From density inequalities to an energy bound: Np⁶⁺

The neptunium ion Np⁶⁺ has 87 electrons and a fixed nucleus, with H = Σᵢ(−½∇ᵢ² − 93/rᵢ) + W (continuum, nonrelativistic, atomic units), where W sums 1/rᵢⱼ over 3741 pairs. A state with density ρ has kinetic energy T ≥ K∫ρ^(5/3) with K = 2.235 (Lieb–Thirring, with Frank, Hundertmark, Jex and Nam's constant), and ⟨W⟩ ≥ D(ρ) − C∫ρ^(4/3) with C = 1.68 (Lieb–Oxford), where D is the Hartree energy. Use them to bound Np⁶⁺'s lowest energy E.

Bounds are rounded outwards (lower ones down, upper ones up). Gaps and percentages come from the printed numbers.

The Hartree–Fock determinant [Rn] 5f ²F° gives E ≤ −26324. It has T = 26324 against K∫ρ^(5/3) = 19593, and a repulsion 436 below its Hartree energy against the allowance C∫ρ^(4/3) = 956 (ρ spherically averaged). So Lieb–Thirring gives away 6731, or 26% of T, and Lieb–Oxford 520.

Without W, Lieb–Thirring gives E ≥ −1.471 × 93² × 87^(1/3) ≥ −56375, where the exact shells give −93²(2/2 + 8/8 + 18/18 + 32/32 + 27/50) ≥ −39267. To keep W, use D(ρ) ≥ ∫Vρ − D(σ), which drops D(ρ − σ) ≥ 0. Here σ is a sum of Gaussians of charges q and radii a, with the potential V = Σq erf(r/a)/r. Then E ≥ 87μ − D(σ) + ∫min[Kρ^(5/3) − Cρ^(4/3) − (93/r − V + μ)ρ], minimized over ρ at each point. With (q, a) = (2.2, 0.01), (12.3, 0.048), (33.2, 0.16), (38.3, 0.49) and μ = −5, E ≥ −39956. That is still 689 below the bare shells.

Instead, apply Lieb–Thirring only to a share ε of T, just to tame the concave term, and keep the rest exact. As f(ρ) = εKρ^(5/3) − Cρ^(4/3) ≥ −C²ρ/(4εK), that costs about εT + 87C²/(4εK) = 26324ε + 27.5/ε, which suggests ε ≈ 0.032. The full bound is best at ε = 0.032, which leaves 87 electrons in h = −0.484∇² − 93/r + V − C²/(0.128K), a shift of about 9.87. Then (q, a) = (1.3, 0.0092), (5.4, 0.037), (15.6, 0.1), (36.8, 0.28), (26.9, 0.86) gives D(σ) ≤ 10134.44 (the unrounded sum of self-energies near 73.3, 314, 971, 1930, 336 and cross terms near 208, 228, 193, 45.9, 891, 794, 190, 2179, 547, 1235) and, per electron, the lower bounds 1s² −3874.56, 2s² −677.58, 2p⁶ −654.81, 3s² −178.69, 3p⁶ −167.79, 3d¹⁰ −147.52, 4s² −53.50, 4p⁶ −48.57, 4d¹⁰ −39.42, 4f¹⁴ −26.87, 5s² −21.12, 5p⁶ −19.22, 5d¹⁰ −15.92, 6s² −13.26, 6p⁶ −12.74, 5f −12.26, so E ≥ −17473.24 − 10134.44 ≥ −27608.

A better line under f is a tangent to its convex envelope g, taken at the local value of σ: f(ρ) ≥ g(σ) + g′(σ)(ρ − σ). For ε = 0.047, g = f above ρ = (C/(2εK))³ = 511, where the determinant has about 23 electrons. Now h = −0.4765∇² − 93/r + V + g′(σ), with (q, a) = (0.16, 0.0048), (1.2, 0.011), (5.2, 0.038), (15.7, 0.1), (37.3, 0.28), (26.4, 0.86). The tables give its terms at a few radii (adding V's parts as rounded), and then its filled levels beside the unscreened ones.

r | σ | V | g′(σ)
0.01 | 93200 | 16 + 96 + 151 + 177 + 150 + 35 = 625 | 258
0.03 | 12100 | 5 + 40 + 128 + 172 + 150 + 35 = 530 | 40.8
0.1 | 1330 | 2 + 12 + 52 + 132 + 144 + 34 = 376 | −3.46
0.3 | 104 | 0.5 + 4.0 + 17.3 + 52.3 + 108.2 + 33.3 = 215.6 | −6.72
1 | 1.93 | 0.2 + 1.2 + 5.2 + 15.7 + 37.3 + 23.8 = 83.4 | −6.72
3 | under 0.001 | 0.05 + 0.40 + 1.73 + 5.23 + 12.43 + 8.80 = 28.64 | −6.72

subshell | electrons | −93²/(1.906n²) | determinant's orbital energy | level ≥
1s | 2 | −4538 | −3804 | −3730.64
2s | 2 | −1134 | −670 | −659.87
2p | 6 | −1134 | −648 | −640.38
3s | 2 | −504 | −174 | −174.04
3p | 6 | −504 | −164 | −164.29
3d | 10 | −504 | −143 | −145.78
4s | 2 | −284 | −48.0 | −50.11
4p | 6 | −284 | −42.9 | −45.49
4d | 10 | −284 | −33.4 | −36.75
4f | 14 | −284 | −20.3 | −24.55
5s | 2 | −182 | −13.3 | −18.00
5p | 6 | −182 | −11.2 | −16.19
5d | 10 | −182 | −7.44 | −12.96
6s | 2 | −126 | −4.13 | −10.17
6p | 6 | −126 | −3.36 | −9.65
5f | 1 | −182 | −3.38 | −9.28

With D(σ) ≤ 10145.59 (the unrounded sum of self-energies near 2.13, 52.2, 284, 983, 1982, 323 and cross terms near 18.1, 24.5, 28.3, 24.0, 5.54, 178, 211, 180, 41.6, 861, 775, 180, 2222, 540, 1229) and ∫[σg′(σ) − g(σ)] ≤ 357.83, E ≥ −16849.54 − 10145.59 − 357.83 ≥ −27353. Other shares, with σ refitted, give:

ε | constant shift: E ≥ | tangent: E ≥ | gain
0.01 | −28901 | −28895 | 6
0.02 | −27795 | −27732 | 63
0.09 | −28759 | −27537 | 1222
0.2 | −32504 | −28329 | 4175

Evaluating each step in the determinant splits the gap (uncertified):

step | constant, ε = 0.032 | tangent, ε = 0.047
Lieb–Oxford | 520 | 520
Lieb–Thirring on εT | 215 | 316
replacing f by a line | 530 | 180
D(ρ − σ) | 3 | 2
the rest (orbital relaxation, mesh and rounding) | 16 | 11

The pointwise, constant and tangent bounds miss the determinant by 52%, 4.9% and 3.9% of its energy. In the last, Lieb–Oxford causes 51% of the gap. The bound −27353 closes 92% of the bare shells' gap. Onsager's smearing, which needs no share of T, gives the best bound, E ≥ −26747. The pointwise, constant and tangent bounds took 0.5, 1 and 9 seconds, but the constant one started from the σ of Onsager's bound, which took 9.